Temple and Schur bounds for Ni₄ as a centred triangle

All 4 sites are Ni²⁺ (s = 1). H = Σ J Sᵢ·Sⱼ over 6 bonds (model values, cm⁻¹):
J = 12 on 2–4, 3–4
J = 8 on 2–3
J = −5 on 1–4
J = −4 on 1–2, 1–3
Bound E(S), the lowest energy of total spin S, and find the ground state's spin.

Bounds are rounded outwards (lower ones down, upper ones up), and the squared elements w and the terms of Schur's sum are rounded up. Errors and differences come from the printed numbers.

With S(…) summing spins, H is H₀ = 8 S₂·S₃ + 12 S(2,3)·S₄ − 4 S₁·S(2,3,4) plus V = −S₁·S₄. If S(2,3) and S(2,3,4) have spins a and b, H₀ has Kambe's levels ε = −2 a(a+1) + 8 b(b+1) − 2 S(S+1) − 24. Also −S₁·S₄ ≥ −1×1 = −1.

By Weyl, a sector's nth level is at least its nth ε − 1; ρ is this bound for n = 2. Its first Kambe state has ⟨H⟩ = η ≥ E, where each bond of V adds J × projection factors × the dot product of the groups it joins. V's squared elements w to other states follow from 6j symbols, and only nonzero ones are listed. Temple gives E ≥ η − Σw/(ρ − η) if η < ρ. The Schur complement gives E ≥ L if L < ρ and Σ w/(ε − 1 − L) ≤ η − L.

S = 1, 6 multiplets: (a, b) = (1, 0) at ε = −32, (2, 1) at −24, (1, 1) at −16, (0, 1) at −12, …
  η = −32 + 0 = −32, and ρ = −25.
  To (1, 1) at −16: w < 1.3334
  Temple: E ≥ −32 − 1.3334/7 ≥ −32.1905.
  Schur: L = −32.0884 works, as 1.3334/15.0884 ≤ 0.088373 ≤ 0.0884.

S = 2, 6 multiplets: (a, b) = (2, 1) at ε = −32, (1, 1) at −24, (0, 1) at −20, (2, 2) at 0, …
  η = −32 − 1×(−1/2) = −31.5, and ρ = −25.
  To (2, 2) at 0: w = 27/20 = 1.35
  Temple: E ≥ −31.5 − 1.35/6.5 ≥ −31.7077.
  Schur: L = −31.5442 works, as 1.35/30.5442 ≤ 0.0442 ≤ 0.0442.

Diagonalization certifies −32.080457 ≤ E(1) ≤ −32.080456. Errors from that upper end, relative to η − E ≈ −32 + 32.080456 = 0.080456, with Schur and Ritz keeping the lowest Kambe states exactly:
  Weyl: ≥ −33 (1143%)
  Temple: ≥ −32.1905 (137%)
  1 to 2 states: ≥ −32.0884 (9.9%), ≤ −32 (100%)
  3 states: ≥ −32.080459 (<0.01%), ≤ −32.080416 (0.050%)
Second-order perturbation theory, −32 − 1.3334/16 ≈ −32.0833, is too low by 3.5% of η − E.

For other spins Weyl gives E(0) ≥ −21 from (2, 1), E(3) ≥ −13 from (2, 2), E(4) ≥ 19 from (2, 3). So S = 1 is lowest, by between −31.5442 + 32.080456 = 0.536256 and −31.5 + 32.080457 = 0.580457 cm⁻¹.